Cluster expansion of a lattice gas on the bcc lattice: how to share the energy among clusters

The infinite bcc lattice consists of the integer points (x, y, z) with all three coordinates even or all odd, with metric R² = x² + y² + z². Each site has an occupation n = 0 or 1, and H = Σ V nᵢnⱼ + Σ W nᵢnⱼnₖ − Σ μ nᵢ, counting each pair once, with couplings labelled by symmetry class. W₁ acts on every image of the triangle (0,0,0), (2,0,0), (1,1,1) (12 per site). W₂ acts on every image of the triangle (0,0,0), (2,2,0), (1,1,1) (12 per site).

class | R² | example | pairs per site
1 | 3 | (0,0,0) to (1,1,1) | 4
2 | 4 | (0,0,0) to (2,0,0) | 3
3 | 8 | (0,0,0) to (2,2,0) | 6

Bound the ground-state energy per site, E₀, for (V₁, V₂, V₃, W₁, W₂, μ) = (4, 3, 3, 1, 1, 10), (−6, 4, 1, 2, 1, 35) and (6, 3, 1, −1, 1, 30).

With spatial averages θ = ⟨n⟩, P = ⟨nᵢnⱼ⟩ and T = ⟨nᵢnⱼnₖ⟩, the energy per site is E = 4V₁P₁ + 3V₂P₂ + 6V₃P₃ + 12W₁T₁ + 12W₂T₂ − μθ. If a cluster's energy ε averages to E over its symmetry images, then E₀ ≥ min ε. Equal shares divide each coefficient by the number of such terms in the cluster. Optimized shares, from a linear program, move weight between terms that are congruent under the lattice's symmetries. Consistent marginals also allow differences of congruent products that are not in H, which average to zero too. Every bound is checked exactly on all states. The clusters need not be nested, and a site's letter also stands for its value.

sites | cluster | terms in θ, P₁, P₂, P₃, T₁, T₂ | states up to symmetry
9 | a (0,0,0), b (2,0,0), c (0,2,0), d (2,2,0), e (1,1,1), f (0,0,2), g (2,0,2), k (0,2,2), l (2,2,2) | 9, 8, 12, 12, 12, 12 | 44
10 | a (−1,−1,−1), b (1,1,−1), c (0,0,0), d (2,0,0), e (0,2,0), f (1,−1,1), g (−1,1,1), k (1,1,1), l (0,0,2), m (2,2,2) | 10, 15, 6, 12, 18, 18 | 172
14 | a (1,1,−1), b (0,0,0), c (2,0,0), d (0,2,0), e (2,2,0), f (1,−1,1), g (−1,1,1), k (3,1,1), l (1,3,1), m (0,0,2), o (2,0,2), p (0,2,2), r (2,2,2), s (1,1,3) | 14, 24, 12, 24, 24, 36 | 554

For (4, 3, 3, 1, 1, 10), take particles only at (0,0,0), with periods (1,1,1), (−1,3,−1), (−1,−1,3) (4-site cell, space group R-3m). Its moments (θ, P₁, P₂, P₃, T₁, T₂) are (1/4, 1/16, 0, 0, 0, 0), so E₀ ≤ −3/2. The table gives a lowest state of each cluster under equal shares, and its lower bounds. Gaps, in brackets, are relative to the ordering energy (a uniformly random configuration’s energy minus this one’s), 35/4 + 3/2 = 41/4. An entry “same” repeats the bound to its left.

sites | lowest state | equal | optimized | marginals
9 | 000101000 | −20/9 (7.0%) | −2 (4.9%) | same
10 | 0000001001 | −2 (4.9%) | same | −3/2
14 | 00001011010000 | −32/21 (0.23%) | −3/2 | same

So E₀ = −3/2. On 9 sites equal shares pick 000101000, which, averaged over the cluster's symmetries, gives ⟨e⟩ = 0 but ⟨a⟩ = 1/4, although these are congruent. On 10 sites optimized shares still allow 0000110000 (3/5) and 0010000001 (2/5), which give ⟨bl⟩ = 1/5 but ⟨ad⟩ = 0.

For (−6, 4, 1, 2, 1, 35), take vacancies only where x + y + z ≡ 0 mod 3 (3-site cell, space group P-3m1). Its moments are (2/3, 5/12, 1/3, 1/2, 1/6, 1/3), so E₀ ≤ −55/3. Gaps, in brackets, are relative to the ordering energy, −29/2 + 55/3 = 23/6.

sites | lowest state | equal | optimized | marginals
9 | 001111100 | −202/9 (107%) | −58/3 (26%) | same
10 | 1101111011 | −138/5 (242%) | −96/5 (23%) | −415/22 (14%)
14 | 10110111110011 | −53/2 (213%) | −58/3 (26%) | same

So −415/22 ≤ E₀ ≤ −55/3. On 10 sites optimized shares still allow 0011111001 (3/5), 0101111010 (1/10) and 1010110101 (3/10), which give ⟨bcl⟩ = 3/10 but ⟨acd⟩ = 1/10.

For (6, 3, 1, −1, 1, 30), take particles only where 3x − z ≡ 0, 2 mod 8 (4-site cell, space group Imma). Its moments are (1/2, 1/8, 1/3, 1/4, 1/24, 0), so E₀ ≤ −8. Gaps, in brackets, are relative to the ordering energy, −21/4 + 8 = 11/4.

sites | lowest state | equal | optimized | marginals
9 | 011101110 | −25/2 (164%) | −60/7 (21%) | same
10 | 1001100011 | −12 (145%) | −81/10 (3.6%) | −8
14 | 10000111100001 | −69/7 (68%) | −33/4 (9.1%) | same

So E₀ = −8.

The linear programs for the two largest clusters took 0.08 s on 10 sites and 0.2 s on 14 sites.